⁹⁵Rh in the f5/2–p3/2–p1/2–g9/2 shell model with a contact force

⁹⁵Rh is modelled as 17 protons outside an inert ⁷⁸Ni core, in the finite basis of the orbits 0f5/2, 1p3/2, 1p1/2 and 0g9/2 at ε = 0, 1.1, 2.5 and 4 MeV. They interact only through the contact force −C b³ δ(r₁ − r₂), for oscillator orbitals of length b, with C = 50 MeV. Bound the ground-state energy E, the lowest of 2,293 levels.

After allowing for any numerical error, bounds are rounded outwards (lower ones down, upper ones up). Gaps come from the printed numbers, and each set of other percentages is rounded to sum to 100%, counting any unlisted rest.

Some diagonal elements of the interaction V, in MeV:
p3/2–p3/2, J = 0, 2: −1.80, −0.36
p3/2–p1/2, J = 1, 2: 0, −0.72
p3/2–g9/2, J = 3…6: −0.61, 0, −0.19, 0
p1/2–p1/2, J = 0: −0.90
p1/2–g9/2, J = 4, 5: 0, −0.29
g9/2–g9/2, J = 0, 2, 4, 6, 8: −2.39, −0.58, −0.30, −0.18, −0.10
Between J = 0 pairs in f5/2, p3/2, p1/2, g9/2, V ≈ [−1.82, −0.84, −0.59, −1.96; −0.84, −1.80, −1.27, −1.01; −0.59, −1.27, −0.90, −0.71; −1.96, −1.01, −0.71, −2.39].

Average over all determinants of (f5/2)⁶ (p3/2)⁴ (p1/2)² (g9/2)⁵. Pair counts times means of the unrounded V are 15·(−0.3648) for f5/2–f5/2, 24·(−0.1711) for f5/2–p3/2, 12·(−0.1711) for f5/2–p1/2, 30·(−0.2533) for f5/2–g9/2, 6·(−0.6002) for p3/2–p3/2, 8·(−0.4502) for p3/2–p1/2, 20·(−0.1591) for p3/2–g9/2, 1·(−0.9003) for p1/2–p1/2, 10·(−0.1591) for p1/2–g9/2 and 10·(−0.2658) for g9/2–g9/2. With Σε = 29.4, this centroid gives E ≤ −5.36.

H is the sum over 136 pairs of V + (ε₁ + ε₂)/16, whose lowest eigenvalues are at least −4.894 (J = 0⁺), −1.445 (J = 0⁺), −1.445 (J = 2⁺), −0.588 (J = 2⁺) and −0.568 (J = 4⁺). So E ≥ 136·(−4.894) ≥ −665.59. By Sasaki's bound one pair state holds at most (17 − 1)/2 = 8 pairs, so filling the multiplets gives E ≥ 8·(−4.894) + 8·(−1.445) + 40·(−1.445) + 40·(−0.588) + 40·(−0.568) ≥ −154.76.

Minimizing ⟨H⟩ over two-body density matrices that obey necessary conditions gives a lower bound. Coupled to good angular momentum, the matrix has 65 entries. D, Q and G require ⟨O†O⟩ ≥ 0 for O = aa, a†a† and a†a, and T1 and T2 require ⟨O†O + OO†⟩ ≥ 0 for a†a†a† and a†a†a, in blocks labelled by the rank and parity of O. Where a row's optimum clearly violates a block not yet imposed, one is named.
conditions | blocks, largest size | E ≥ | gap | violated eigenvalue | time
D | 13, 6 | −665.53 | 20213% | G(1⁺): −14 | 20 ms
DQ | 26, 6 | −45.05 | 1121% | G(1⁺): −0.89 | 40 ms
DG | 29, 9 | −11.06 | 75% | Q(0⁺): −0.31 | 70 ms
DQG | 42, 9 | −10.35 | 54% | T2(3/2⁺): −0.22 | 80 ms
+T1 | 63, 16 | −10.35 | 54% | T2(3/2⁺): −0.075 | 0.2 s
+T2 | 88, 50 | −10.28 | 51% | – | 1 s
From above, Hartree–Fock (0.2 s) gives −6.08 and diagonalization in the better parity sector (1,129 states, 0.2 s) gives −8.61. So −10.28 ≤ E ≤ −8.61 MeV, with the lower bound from the +T2 row, whose own certificate isn't printed. Gaps to that upper bound are shares of 3.25 MeV, the trial state's gain below the centroid.

In the trial state, the DQG certificate's squares make up its gap of 1.74 MeV (G 97%, Q 3%). Of its 16 G blocks, these matter most. Listed, from unrounded values, are the lowest eigenvalue at the DQ optimum, the MeV lost if the block is dropped, its squares' value in the trial state, and the main transitions in its leading square.
block | eigenvalue | loss | value | transitions
(1⁺) | −0.89 | 0.53 | 0.45 | 52% f5/2→f5/2, 17% p3/2→f5/2, 16% f5/2→p3/2
(3⁺) | −0.89 | 0.057 | 0.50 | 56% f5/2→f5/2, 14% p1/2→f5/2, 10% p3/2→f5/2
(2⁻) | −0.63 | 0.039 | 0.06 | 93% g9/2→f5/2, 7% f5/2→g9/2
(3⁻) | −0.67 | 0.016 | 0.04 | 59% g9/2→p3/2, 35% g9/2→f5/2, 4% p3/2→g9/2
(4⁻) | −0.76 | 0.013 | 0.10 | 45% g9/2→p1/2, 34% g9/2→f5/2, 11% g9/2→p3/2
(5⁻) | −0.76 | 0.0093 | 0.02 | 70% g9/2→f5/2, 16% g9/2→p1/2, 6% g9/2→p3/2

The orbits' occupations (uncertified), and the number of pairs in the fullest J = 0 state, with I the total spin:
optimum | f5/2 | p3/2 | p1/2 | g9/2 | pairs | ⟨I²⟩
DQ | 5.09 | 3.32 | 1.57 | 7.03 | 10.51 | −253.4
DQG | 5.79 | 3.86 | 1.86 | 5.50 | 2.14 | 0.0
+T1 | 5.79 | 3.86 | 1.86 | 5.50 | 2.13 | 0.0
+T2 | 5.80 | 3.86 | 1.86 | 5.48 | 2.13 | 0.1
Hartree–Fock | 6.00 | 4.00 | 2.00 | 5.00 | 1.00 | 22.8
diagonalization | 5.85 | 3.90 | 1.89 | 5.36 | 1.59 | 24.8
The +T2 optimum is still no state, as an odd number of nucleons has ⟨I²⟩ ≥ 3/4.

With ⟨H⟩ ≤ −8.61 added, the last rung proves that the lowest state has, on average, 4.99 to 6.00 nucleons in f5/2, 2.98 to 4.00 in p3/2, 0.84 to 2.00 in p1/2 and 4.99 to 6.84 in g9/2.